Bosons with frustrated hopping on the trellis lattice at filling 2/3

Each site of the infinite trellis lattice (the 3.3.3.4.4 tiling, of ladders joined by zigzag bonds) holds any number of bosons, n = b†b. A site has 2 leg bonds, 1 rung bond and 2 zigzag bonds.
H = Σ_leg K_ij + 2 Σ_rung K_ij + Σ_zigzag K_ij + Σ u_i, with K_ij = b_i†b_j + h.c. and u = 20n(n − 1).
Bound e, the lowest energy per site at mean density ⟨n⟩ = 2/3.

Bounds and percentage ranges are rounded outwards (lower ends down, upper ends up). Gaps and other percentages come from the printed numbers.

Anderson's bound writes H as a sum of overlapping cluster Hamiltonians h, each at least its lowest level. A chemical potential handles the density: replacing u by v = u − 2.68n shifts e by −134/75. Each h conserves N = Σ n, so small N can be diagonalized (levels at or near the minimum are rounded down, to certified floors). For the tail of large N, h is bounded by a sum of one-site floors, since ±K_ij ≤ n_i + n_j.
A leg bond has h = K₁₂ + (1/6)(v₁ + v₂). On |0, 2⟩, |1, 1⟩, |2, 0⟩ it is [433/75, √2, 0; √2, −67/75, √2; 0, √2, 433/75]. For N = 0…2 the lowest levels are 0, −1.4467, −1.4474. For whole n the floor is (10/3)n² − 4.78n ≥ 5n − 967/150 on each end, so h ≥ 5N − 967/75, which is at least 2.1066 from N = 3 on.
A rung bond has 2 times the h of a leg bond.
A zigzag bond has the same h as a leg bond.
So e ≥ 134/75 − 1.4474 + 1/2 × (−2.8948) − 1.4474 ≥ −2.556.

For the star of bonds around a site, let h be 0.53u − 0.78n at the centre, plus the mean of 0.15u − 0.24n + K over its 2 leg neighbours, plus 0.17u − 0.24n + K for its rung neighbour, plus the mean of 0.15u − 0.24n + K over its 2 zigzag neighbours. For N = 0…7 the lowest levels are 0, −1.927, −2.564, −2.924, −3.0793, −3.011, −2.492, −0.08. For whole n the floor is 10.6n² − 14.38n ≥ 2.4n − 6.18 on the centre, 1.5n² − 2.12n ≥ 2.4n − 3.04 on each of 2 tips, 3.4n² − 4.64n ≥ 2.4n − 3.64 on one tip and 1.5n² − 2.12n ≥ 2.4n − 3.04 on each of 2 tips, so h ≥ 2.4N − 21.98, which is at least −2.78 from N = 8 on. The stars add up to H with u replaced by u − 1.5n, so e ≥ 1 − 3.0793 ≥ −2.080.

Trial states bound e from above. The best Gutzwiller product of one-site states that was found has probabilities P(0), P(1), … ≈ 0.337, 0.659, 0.004, <0.001, … with |⟨b⟩| = 0.54; its phases are optimized over a 4-site cell. From its unrounded amplitudes, on-site energy 0.152 and hopping −1.176 give e ≤ −1.024. Products of clusters of 2 sites, holding all the rung bonds, give −1.136. Those of 4 sites, holding 1/2 of the leg bonds and all the rung bonds, give −1.176.

In the table, a cluster's bonds first have equal weights within a class, each with its share of its ends. Then each u, n and bond gets its own weight. The chemical potential is optimized for every entry. Sectors up to the listed N (lower for a row's smaller clusters) are certified one by one. A star's rim is the bonds among its tips. An asterisk means that the tail's floor is reached, so a higher N could do better. Gaps from the reweighted bounds to −1.176 are relative to T = 1.35, the size of the hopping energy in the cluster product.
clusters | sites | N ≤ | states in the largest sector | e ≥ (equal) | e ≥ (reweighted) | gap | seconds
bonds | 2, 2, 2 | 24 | 25 | −2.554 | −2.554 | 102% | 0.6
pairs of adjacent bonds of one class + rung bonds | 3, 3, 2 | 5 | 21 | −2.525 | −2.521 | 100% | 0.2
triangles + rung bonds | 3, 2 | 5 | 21 | −1.874 | −1.697 | 39% | 0.2
4-rings + zigzag bonds | 4, 2 | 7 | 120 | −2.429 | −2.318 | 85% | 0.2
two triangles on one bond + rung bonds | 4, 2 | 7 | 120 | −1.946 | −1.675 | 37% | 0.4
stars | 6 | 9 | 2002 | −2.080 | −2.080 | 67% | 7
stars with their rims | 6 | 9 | 2002 | −1.653 | −1.507* | 25% | 18

For the stars with their rims, leaving the weights of n, of u or of the bonds unoptimized gives −1.547, −1.540 or −1.597. With all weights free, also making equivalent sites agree on every P(n) up to n = 4 is inconclusive, as that search ended with a weaker bound. Thus −1.507 ≤ e ≤ −1.176, and the Gutzwiller bound is too high by 11% to 36% of T.

With the hopping scaled by s, using reweighted stars with their rims:
s | e ≥ | Gutzwiller e ≤ | its largest |⟨b⟩|
1/4 | −0.339 | −0.229 | 0.49
1/2 | −0.700 (limited by the tail) | −0.476 | 0.50
3/4 | −1.108 | −0.740 | 0.52
5/4 | −1.950 | −1.329 | 0.56
3/2 | −2.417 (limited by the tail) | −1.656 | 0.58
2 | −3.421 (limited by the tail) | −2.380 | 0.62
As e is concave in s, the true hopping energy at s = 1 is at least (−3.421 + 1.176)/1 = −2.245 and at most (−1.176 + 0.339)/0.75 = −1.116.